Bounds on ground-state correlations in the spinless t–V model on a chain with triangles, 7-rings and four sites per cell at n = 5/8

Spinless fermions move on an infinite one-dimensional lattice with sites A, B, C and D in each cell. Each cell's bonds, with the far end's cell offset in brackets, are of five types:
  α: A–B
  β: A–D
  γ: C–D, C–D(1)
  δ: B–B(1)
  ζ: C–C(1)
Coordination numbers are 2 for A, 3 for B and D, and 4 for C.

  H = Σ_bonds [−t T_ij + V n_i n_j],

with T_ij = c†_i c_j + h.c. and n_i = c†_i c_i. Here t = 1 and V = −1. There are n = 5/8 fermions per site, or 5/2 per cell, and e is the ground-state energy per site. What can be proved about ⟨n(B0) n(B1)⟩ and ⟨n(C0)⟩ and about other local means, in any ground state averaged over the translations and point symmetries of H? Sites are named by position, so B1 is site B of cell 1.

Bounds and proved ranges are rounded outwards (lower ends down, upper ends up). Percentages and ratios come from the printed numbers.

The state's expectation values (moments) have the given density, and obey four more kinds of constraint. Minimizing and maximizing a mean over all symmetric moments that do so is a semidefinite program, whose dual certifies the range.

Positivity: ⟨O†O⟩ ≥ 0 for every O on one bond, and for all linear combinations of the following. Operators are taken from windows: those of radius 0 to 4, counted in bonds, around the site A0 hold 1, 3, 7, 15 and 23 sites. The largest supplies c_i. That of radius 2 supplies n_i; c†_i c_j; c_i c_j; ñ_i c_j; c†_i c_j c_k; ñ_i c_l. Here a pair i, j is a bond; a triple i, j, k is any three connected sites; l is two bonds from i; ñ_i = n_i − ½. Adjoints are included. Positivity is also imposed for all O on the sites C0 A1 B1 C1 D1 and A0 B0 C0 D0 B1. These involve 742 moments and give e ≥ −1.2205.

Energy: a ground state lies below every trial state. Uncorrelated sites, filled at random, have energy −75/128. A Hartree–Fock state with about equal densities on equivalent sites gives e ≤ −1.1835. Matrix-product states of bond dimension 16, 40 and 100 give e ≤ −1.1936, −1.1962 and −1.1969. So the moments' energy is held below −1.1969.

Stationarity: ⟨[H, O]⟩ = 0 for every number-conserving O. A search among O of low degree gave 21 independent equations with no new moments, raising the bound to −1.2193. Examples follow.
O = c†_i c_j − h.c., with i = B0, j = A0, gives after merging equivalent terms
  −2⟨n(A0)⟩ + 2⟨n(B0)⟩ + ⟨T(B0,D0)⟩ − 2⟨T(A0,B1)⟩ + ⟨n(D0) T(A0,B0)⟩ − 2⟨n(B1) T(A0,B0)⟩ = 0.
From the best trial state's unrounded means these terms are about −1.06, 1.25, −0.10, 0.24, 0.37 and −0.70, which cancel to two decimals. Without stationarity, the moments found at the lowest and highest ⟨n(B0) n(B1)⟩ make it −0.41 and 0.45.
O = c†_i c_j − h.c., with i = D0, j = C0, gives after merging equivalent terms
  −2⟨n(C0)⟩ + 2⟨n(D0)⟩ − ⟨T(A0,C0)⟩ + ⟨T(C0,D0)⟩ − ⟨T(C0,C1)⟩ + ⟨T(D0,C1)⟩ + ⟨T(D0,D1)⟩ − ⟨n(A0) T(C0,D0)⟩ + ⟨n(C1) T(C0,D0)⟩ + ⟨n(D0) T(C0,D1)⟩ = 0.
From the best trial state's unrounded means these terms are about −1.41026, 1.27586, 0.21287, 0.29036, −0.31677, −0.20191, −0.04344, −0.22133, 0.22975 and 0.18535, with sum 0.00048. Without stationarity, the moments found at the lowest and highest ⟨n(B0) n(B1)⟩ make it −0.02 and −0.01.
O = c†_i c_j − h.c., with i = D0, j = A0, gives after merging equivalent terms
  −2⟨n(A0)⟩ + 2⟨n(D0)⟩ − 2⟨T(A0,C0)⟩ + ⟨T(B0,D0)⟩ + ⟨n(B0) T(A0,D0)⟩ − 2⟨n(C0) T(A0,D0)⟩ = 0.
From the best trial state's unrounded means these terms are about −1.0590, 1.2759, 0.4257, −0.1035, 0.4308 and −0.9696, with sum 0.0003.

Stability: the state is a ground state of H − μN for some chemical potential μ, so ⟨O†[H − μN, O]⟩ ≥ 0. This is imposed for linear combinations of one-site operators from the window of radius 2. Since μ is unknown, they have to conserve N. For Hermitian O it is the sum rule ⟨[O, [H, O]]⟩ ≥ 0:
  O = n(B0) gives ⟨T(A0,B0)⟩ + 2⟨T(B0,B1)⟩ ≥ 0.

The table has the proved ranges as constraints are added, and then as some are weakened again.
constraints | ⟨n(B0) n(B1)⟩ | ⟨n(C0)⟩ | seconds
single bonds and energy | 0.000 to 1.000 | 0.161 to 1.000 | 0.1
positivity and energy | 0.139 to 0.693 | 0.485 to 0.925 | 3
+ stationarity | 0.199 to 0.553 | 0.536 to 0.891 | 3
+ stability | 0.199 to 0.553 | 0.536 to 0.891 | 3
all four, with the mean-field ceiling −1.1835 | 0.147 to 0.609 | 0.502 to 0.936 | 3
no energy ceiling | 0.000 to 0.981 | 0.111 to 0.996 | 3
no energy ceiling and no stability | 0.000 to 0.981 | 0.104 to 0.996 | 3
For ⟨n(B0) n(B1)⟩, stationarity narrows the range by 36%. With no ceiling it is 2.8 times as wide. For ⟨n(C0)⟩, stationarity narrows the range by 19%. With no ceiling it is 2.5 times as wide.

With all constraints, the proved ranges are these, beside uncertified values.
mean | bonds apart | proved range | best trial state | mean field
⟨n(C0)⟩ | 0 | 0.536 to 0.891 | 0.705 | 0.685
⟨n(D0)⟩ | 0 | 0.577 to 0.716 | 0.638 | 0.629
⟨n(A0)⟩ | 0 | 0.370 to 0.643 | 0.529 | 0.543
⟨n(B0)⟩ | 0 | 0.495 to 0.747 | 0.627 | 0.643
⟨T(C0,C1)⟩ | 1 | −0.011 to 0.529 | 0.317 | 0.356
⟨T(A0,D0)⟩ | 1 | 0.343 to 0.788 | 0.651 | 0.666
⟨T(B0,B1)⟩ | 1 | 0.264 to 0.559 | 0.440 | 0.445
⟨T(A0,B0)⟩ | 1 | 0.340 to 0.714 | 0.528 | 0.530
⟨T(C0,D0)⟩ | 1 | 0.168 to 0.384 | 0.290 | 0.306
⟨T(A0,C0)⟩ | 2 | −0.288 to 0.020 | −0.213 | −0.232
⟨T(B0,B2)⟩ | 2 | −0.318 to 0.219 | −0.079 | −0.086
⟨n(B0) n(B1)⟩ | 1 | 0.199 to 0.553 | 0.364 | 0.364
⟨n(C0) n(D0)⟩ | 1 | 0.327 to 0.643 | 0.447 | 0.407
⟨n(A0) n(B0)⟩ | 1 | 0.149 to 0.431 | 0.284 | 0.279
⟨n(C0) n(C1)⟩ | 1 | 0.242 to 0.828 | 0.486 | 0.437
⟨n(A0) n(D0)⟩ | 1 | 0.128 to 0.406 | 0.242 | 0.231

The ranges exclude none of the mean-field values. The energy itself is known to 3.7% of the 0.6110 gained over the uncorrelated sites: −1.2193 ≤ e ≤ −1.1969.